Three-index conditions on a few orbitals: mercaptoallene (H₂CCCHSH), (10e, 9o)

The model geometry is Cs, with these bond lengths in Å: C1–C2 1.31; C2–C3 1.31; C3–S 1.77; C1–H1, C1–H2 1.09; C3–H3 1.09; S–H4 1.35. Angles: C1–C2–C3 180°, S–C3–C2 127°, H3–C3–C2 121°, H4–S–C3 97°, H1–C1–C2 122°. Dihedrals: S–C3–C1–H1 −90°, H4–S–C3–C2 0°, H3–C3–C1–H1 90°. H is the Coulomb Hamiltonian of 10 electrons in the 9 natural orbitals of a ¹A′ CASSCF/def2-SVP solution, with 14 inner orbitals (13 a′, 1 a″) kept full. This finite model is defined by its integrals in double precision, and its lower bounds say nothing about the continuum.

Orbitals (Cs labels; main atomic weights):
1 (a″): S 3p
2 (a′): σ(C1–H1, C1–H2); H1/H2 1s 44%, C1 2s 29%
3 (a″): σ(C1–H1, C1–H2); C1 2p 55%, H1/H2 1s 40%
4 (a′): π(C1–C2); C1 2p 52%, C2 2p 46%
5 (a″): π(C2–C3); C3 2p 50%, C2 2p 46%
6 (a″): π*(C2–C3); C2 2p 47%, C3 2p 46%
7 (a′): π*(C1–C2); C2 2p 48%, C1 2p 47%
8 (a′): σ*(C1–H1, C1–H2); H1/H2 1s 54%, C1 2s 29%
9 (a″): σ*(C1–H1, C1–H2); H1/H2 1s 50%, C1 2p 40%

The determinant Φ with occupations |222220000⟩ lies at −513.1756 hartree. E is H's lowest singlet eigenvalue, in millihartree (mEh) from there, and −E will be called the correlation energy. On which orbitals must T1 and T2′ be imposed to mend the DQG lower bound?

Energy bounds are rounded outwards (lower ones down, upper ones up). The gaps and percentages that follow come from the printed numbers.

⟨H⟩ is linear in the one- and two-electron density matrices (the moments), so its minimum under conditions that every state obeys is a lower bound, here certified in interval arithmetic. The minimizing moments are called the optimum. With annihilators a, occupations n = a†a and their total N, ⟨B†B⟩ ≥ 0 for any linear combination B of monomials aa (D), a†a† (Q) or a†a (G). For aaa (T1) or a†aa (T2), the three-electron terms cancel in ⟨B†B + BB†⟩ ≥ 0. T2′ is ⟨B†B + CC†⟩ ≥ 0, where C is of type a†aa and B adds single annihilators to it. The moments are spin-invariant, and obey the sum rules ⟨X(N − 10)⟩ = ⟨XS_z⟩ = 0 for X = 1 or a†a.

Full CI (2,676 ¹A′ functions) gives a state Ψ with the leading weights |222220000⟩ 0.906, |222202000⟩ 0.035, |222020200⟩ 0.031, |211220011⟩ 0.0063, |202220020⟩ 0.0032, |220220002⟩ 0.0032 and occupations 2.000, 1.980, 1.978, 1.927, 1.922, 0.080, 0.074, 0.021, 0.019. Ψ proves E ≤ −97.956 and is numerically exact, so a lower bound's gap to that is its own slack. DQG gives E ≥ −110.57 in 0.9 s, a gap of 12.614 mEh, or 13% of the correlation energy.

Restricted to k orbitals, T1 and T2′ are matrices with one row for each operator, or k(2k² − k + 1) spin-adapted rows. The DQG optimum, with (uncertified) occupations 2.000, 1.975, 1.975, 1.916, 1.918, 0.083, 0.085, 0.026, 0.023, violates them by over 10⁻⁵ on 11 of the 36 pairs, 64 of the 84 triples and 123 of the 126 quadruples of orbitals. An eigenvalue is the least value of a condition's mean square over B with coefficients of norm 1. Each line below adds the conditions on one of the most violated sets to DQG, or on all sets of a size at once, as separate matrices.
orbitals | rows | lowest eigenvalue | E ≥ | DQG gap closed
{5,8} | 14 | −0.0032 | −110.52 | 0.4%
{3,7} | 14 | −0.0023 | −110.55 | 0.2%
{3,5,6} | 48 | −0.0093 | −110.09 | 3.8%
{3,5,7} | 48 | −0.0058 | −110.46 | 0.9%
{5,6,8} | 48 | −0.0053 | −110.47 | 0.8%
{3,5,6,8} | 116 | −0.014 | −109.95 | 4.9%
{3,5,6,7} | 116 | −0.011 | −109.67 | 7.1%
{2,3,5,6} | 116 | −0.011 | −109.73 | 6.7%
{4,5,6,7} | 116 | −0.010 | −109.95 | 4.9%
all pairs | 504 | – | −110.47 | 0.8%
all triples | 4032 | – | −109.08 | 12%

Now grow the best of those quadruples, 3 [σ(C1–H1, C1–H2)], 5 [π(C2–C3)], 6 [π*(C2–C3)] and 7 [π*(C1–C2)], by adding each time the orbital that exposes the lowest eigenvalue. The DQG optimum violates T1 on the set. Take B₁ = a₅↓a₅↑a₃↑ and B₂ = a₆↓a₆↑a₃↑ (braces are anticommutators).
rounded mean of | Ψ | DQG
{B₁†, B₁} = n₃↑n₅↑n₅↓ + (1−n₃↑)(1−n₅↑)(1−n₅↓) = 1 − n₃↑ − n₅↑ − n₅↓ + n₃↑n₅↑ + n₃↑n₅↓ + n₅↑n₅↓ | 0.950 | 0.961
{B₂†, B₂} = n₃↑n₆↑n₆↓ + (1−n₃↑)(1−n₆↑)(1−n₆↓) | 0.046 | 0.035
{B₁†, B₂} = [n₃↑ + (1−n₃↑)]a†₅↑a†₅↓a₆↓a₆↑ = a†₅↑a†₅↓a₆↓a₆↑ | −0.188 | −0.193
In the last column the cross term's size exceeds the Cauchy–Schwarz limit √(0.961×0.035) = 0.183. For B = B₁ + 5B₂, ⟨B†B + BB†⟩ = 0.961 + 25×0.035 − 10×0.193 = −0.094, against 0.220 in Ψ.
The DQG optimum violates T2′ on the set. Take B₁ = a†₆↓a₅↓a₃↑ and B₂ = a†₅↑a₆↑a₃↑.
rounded mean of | Ψ | DQG
{B₁†, B₁} = n₃↑n₅↓(1−n₆↓) + (1−n₃↑)(1−n₅↓)n₆↓ = n₆↓ + n₃↑n₅↓ − n₃↑n₆↓ − n₅↓n₆↓ | 0.949 | 0.961
{B₂†, B₂} = n₃↑(1−n₅↑)n₆↑ + (1−n₃↑)n₅↑(1−n₆↑) | 0.047 | 0.035
{B₁†, B₂} = [n₃↑ + (1−n₃↑)]a†₅↑a†₅↓a₆↓a₆↑ = a†₅↑a†₅↓a₆↓a₆↑ | −0.188 | −0.193
In the last column the cross term's size exceeds the Cauchy–Schwarz limit √(0.961×0.035) = 0.183. For B = B₁ + 5B₂, ⟨B†B + BB†⟩ = 0.961 + 25×0.035 − 10×0.193 = −0.094, against 0.244 in Ψ. With 116 rows on {3,5,6,7} (1.1 s), E ≥ −109.67: 7.1% of the DQG gap is closed.

Adding orbital 1, 2, 4, 8 or 9 would expose an eigenvalue of −0.00055, −0.0056, −0.011, −0.0038 or −0.0054, so 4 [π(C1–C2)] is next. The previous optimum violates T1 on the enlarged set. Take B₁ = a₆↑a₄↓a₄↑ and B₂ = a₇↑a₅↓a₄↑.
rounded mean of | Ψ | optimum
{B₁†, B₁} = n₄↑n₄↓n₆↑ + (1−n₄↑)(1−n₄↓)(1−n₆↑) = 1 − n₄↑ − n₄↓ − n₆↑ + n₄↑n₄↓ + n₄↑n₆↑ + n₄↓n₆↑ | 0.0680 | 0.0629
{B₂†, B₂} = n₄↑n₅↓n₇↑ + (1−n₄↑)(1−n₅↓)(1−n₇↑) | 0.0020 | 0.0020
{B₁†, B₂} = [n₄↑ + (1−n₄↑)]a†₄↓a†₆↑a₇↑a₅↓ = a†₄↓a†₆↑a₇↑a₅↓ | −0.0080 | −0.0164
In the last column the cross term's size exceeds the Cauchy–Schwarz limit √(0.0629×0.0020) = 0.0112. For B = B₁ + 3B₂, ⟨B†B + BB†⟩ = 0.0629 + 9×0.0020 − 6×0.0164 = −0.0175, against 0.0380 in Ψ.
The previous optimum violates T2′ on the enlarged set. Take B₁ = a†₆↓a₇↑a₅↑ and B₂ = a†₇↓a₇↑a₄↑.
rounded mean of | Ψ | optimum
{B₁†, B₁} = n₅↑(1−n₆↓)n₇↑ + (1−n₅↑)n₆↓(1−n₇↑) = n₆↓ − n₅↑n₆↓ + n₅↑n₇↑ − n₆↓n₇↑ | 0.0702 | 0.0683
{B₂†, B₂} = n₄↑n₇↑(1−n₇↓) + (1−n₄↑)(1−n₇↑)n₇↓ | 0.0023 | 0.0008
{B₁†, B₂} = −[n₇↑ + (1−n₇↑)]a†₅↑a†₇↓a₆↓a₄↑ = −a†₅↑a†₇↓a₆↓a₄↑ | 0.0080 | 0.0164
In the last column the cross term's size exceeds the Cauchy–Schwarz limit √(0.0683×0.0008) = 0.0074. For B = B₁ − 3B₂, ⟨B†B + BB†⟩ = 0.0683 + 9×0.0008 − 6×0.0164 = −0.0229, against 0.0429 in Ψ. With 230 rows on {3,4,5,6,7} (1.3 s), E ≥ −108.19: 19% of the DQG gap is closed.

Adding orbital 1, 2, 8 or 9 would expose an eigenvalue of −0.00065, −0.0099, −0.0063 or −0.0081, so 2 [σ(C1–H1, C1–H2)] is next. The previous optimum violates T1 on the enlarged set. For B = a₇↑a₄↑a₂↑, {B†, B} = n₂↑n₄↑n₇↑ + (1−n₂↑)(1−n₄↑)(1−n₇↑) = 1 − n₂↑ − n₄↑ − n₇↑ + n₂↑n₄↑ + n₂↑n₇↑ + n₄↑n₇↑ has the mean 0.0007 in Ψ, but −0.0015 in that optimum.
The previous optimum violates T2′ on the enlarged set. Take B₁ = a†₂↓a₆↓a₆↑ and B₂ = a†₂↓a₅↓a₅↑.
rounded mean of | Ψ | optimum
{B₁†, B₁} = (1−n₂↓)n₆↑n₆↓ + n₂↓(1−n₆↑)(1−n₆↓) = n₂↓ − n₂↓n₆↑ − n₂↓n₆↓ + n₆↑n₆↓ | 0.949 | 0.957
{B₂†, B₂} = (1−n₂↓)n₅↑n₅↓ + n₂↓(1−n₅↑)(1−n₅↓) | 0.046 | 0.035
{B₁†, B₂} = [(1−n₂↓) + n₂↓]a†₆↑a†₆↓a₅↓a₅↑ = a†₆↑a†₆↓a₅↓a₅↑ | −0.188 | −0.191
In the last column the cross term's size exceeds the Cauchy–Schwarz limit √(0.957×0.035) = 0.183. For B = B₁ + 5B₂, ⟨B†B + BB†⟩ = 0.957 + 25×0.035 − 10×0.191 = −0.078, against 0.219 in Ψ. With 402 rows on {2,3,4,5,6,7} (1.7 s), E ≥ −107.29: 26% of the DQG gap is closed.

Adding orbital 1, 8 or 9 would expose an eigenvalue of −0.00086, −0.0062 or −0.0083, so 9 [σ*(C1–H1, C1–H2)] is next. With 644 rows on {2,3,4,5,6,7,9} (3.4 s), E ≥ −104.25: 50% of the DQG gap is closed.

Adding orbital 1 or 8 would expose an eigenvalue of −0.0012 or −0.0059, so 8 [σ*(C1–H1, C1–H2)] is next. With 968 rows on {2,3,4,5,6,7,8,9} (8.0 s), E ≥ −99.017: 92% of the DQG gap is closed.

Orbital 1 [S 3p] comes last. With 1,386 rows on {1,2,3,4,5,6,7,8,9} (20 s), E ≥ −98.269: 98% of the DQG gap is closed, and 0.313 mEh (0.32% of the correlation energy) is left.

So 7 of the 9 orbitals, with 46% of the rows, bring 51% of what all 9 gain.